Lowest energy at 3 flux quanta per cell in a hexagonal lattice with plane group p6

A spinless charge in the infinite plane has H = (−i∇ − A)² + V, with

V = 0.4 C₁ + 0.2 C₂
C₁ = cos(2x − y) + cos(x − 2y) + cos(x + y)
C₂ = cos(3x − y) + cos(2x − 3y) + cos(x + 2y)

The coordinates are the phases bᵢ·r of the cell's reciprocal basis, so ∇² = ∂x² + ∂x∂y + ∂y², with energies in units of ħ²b₁²/2m. Reciprocal vectors G = (h, j) have integer entries, and |G|² = h² + hj + j². Lengths are in units of 1/b₁. The field B = curl A is uniform, and B times the cell's area is 2π × 3. Bound the bottom E₀ of the spectrum.

Bounds are rounded outwards (lower ones down, upper ones up) unless marked ≈, and the factors exp(−X/2) and √(1 − exp(−X)) below are rounded up. Percentages come from the printed numbers.

The cell's area is 4π²/√0.75, so B ≈ 0.4134967, and without V the Landau levels are (2n + 1)B. Term by term V ≥ −(0.4×3 + 0.2×3) = −1.8, and subdividing the cell proves V ≥ v = −0.745. Hence E₀ ≥ B + v ≥ −0.332. By the diamagnetic inequality, E₀ is also at least its value with no field, which plane waves put above −0.079. To mix the two, let K = (−i∇ − A)² ≥ B and write H = 0.7K + (0.3K + V). The bracket is at least the bottom of −0.3∇² + V, which plane waves put above −0.197. So E₀ ≥ 0.7B − 0.197 ≥ 0.092, better than either.

Let P project on the lowest Landau level. It turns a wave exp(iG·r) into exp(−X/2) times a unitary, with X = |G|²/2B. These are the waves of V and V²:

wave | G² | sum of coefficients' sizes ≤ | X | exp(−X/2) ≤
C₁ | 3 | 3 | 3.628 | 0.164
C₂ | 7 | 3 | 8.46 | 0.015
C₃ = cos x + cos y + cos(x − y) | 1 | 3 | 1.21 | 0.547
C₄ = cos 2x + cos 2y + cos(2x − 2y) | 4 | 3 | 4.837 | 0.090
C₅ = cos(3x − 2y) + cos(2x + y) + cos(x − 3y) | 7 | 3 | 8.46 | 0.015
C₆ = cos 3x + cos 3y + cos(3x − 3y) | 9 | 3 | 10.9 | 0.005
C₇ = cos(4x − 2y) + cos(2x − 4y) + cos(2x + 2y) | 12 | 3 | 14.5 | 0.001
C₈ = cos(4x − 3y) + cos(3x + y) + cos(x − 4y) | 13 | 3 | 15.7 | 0.001
C₉ = cos 4x + cos 4y + cos(4x − 4y) | 16 | 3 | 19.3 | 0.001
C₁₀ = cos(5x − 2y) + cos(3x − 5y) + cos(2x + 3y) | 19 | 3 | 23.0 | 0.001
C₁₁ = cos(5x − 4y) + cos(4x + y) + cos(x − 5y) | 21 | 3 | 25.4 | 0.001
C₁₂ = cos(6x − 2y) + cos(4x − 6y) + cos(2x + 4y) | 28 | 3 | 33.9 | 0.001

So ‖PVP‖ ≤ 1.2×0.164 + 0.6×0.015 = 0.2058. Each wave leaks out of the level with amplitude √(1 − exp(−X)), so the squared coupling to higher levels is at most (1.2×0.987 + 0.6×1)² ≤ 3.185. It's also at most ‖PV²P‖, and
V² = 0.3 + 0.16 C₁ + 0.04 C₂ + 0.08 C₃ + 0.08 C₄ + 0.08 C₅ + 0.16 C₆ + 0.08 C₇ + 0.08 C₈ + 0.08 C₉ + 0.08 C₁₀ + 0.04 C₁₁ + 0.02 C₁₂
makes that at most 0.3 + 0.48×0.164 + 0.12×0.015 + 0.24×0.547 + 0.24×0.09 + 0.24×0.015 + 0.48×0.005 + 0.24×0.001 + 0.24×0.001 + 0.24×0.001 + 0.24×0.001 + 0.12×0.001 + 0.06×0.001 ≤ 0.541. The two blocks of H are at least B − 0.2058 ≥ 0.2076 and 3B + v ≥ 0.4954. The 2×2 matrix with that diagonal and squared coupling 0.541 gives E₀ ≥ −0.398, which is no improvement. From above, the level's Gaussian state damps each wave by exp(−X). Centred at (0, 2/3)π, where C₁ ≈ −1.50 and C₂ ≈ 0, it gives E₀ ≤ 0.398.

The unitaries for (1, 0) and (0, 1) commute up to exp(±2πi × 1/3), so they reduce to 3×3 clock and shift matrices, times phases exp(iθ₁) and exp(iθ₂). Now let P keep N levels. At each θ, Ritz's method gives an upper bound. Any E < (2N + 1)B + v is a lower one if no eigenvalue falls below it on subtracting [PV²P − (PVP)²]/[(2N + 1)B + v − E] (Schur). The best state's energy is stationary in θ, so a grid of half-spacing δ misses it by at most ½Σ|V(G)|(|h| + |j|)²δ² ≈ 9.40δ², an allowance that the lower bounds include.

N | (2N + 1)B + v | E₀ ≥ | E₀ ≤ | width/(B − E₀) | allowance for θ | time
1 | 0.50 | −0.170 | 0.218 | 171% | 0.0035 | 3.0 s
2 | 1.32 | 0.069 | 0.218 | 66% | 0.0035 | 1.6 s
4 | 2.98 | 0.152 | 0.218 | 29% | 0.00039 | 2.0 s
8 | 6.28 | 0.1841 | 0.1919 | 3.4% | 4.4×10⁻⁵ | 4.1 s
20 | 16.21 | 0.186013 | 0.186081 | 0.030% | 4.4×10⁻⁵ | 10 s

So 0.186013 ≤ E₀ ≤ 0.186081, and the lattice lowers the energy by between 0.227415 and 0.227484. The table's percentages take B − E₀ as 0.227415. The lowest level's upper bound alone finds 86% of the proved 0.227415. At other fields:

flux quanta | B | E₀ | B − E₀
0 | 0 | [−0.079, −0.078] | [0.078, 0.079]
2 | 0.2757 | [0.138, 0.140] | [0.135, 0.138]
3 | 0.4134967 | [0.186013, 0.186081] | [0.227415, 0.227484]
6 | 0.82699 | [0.525, 0.527] | [0.299, 0.302]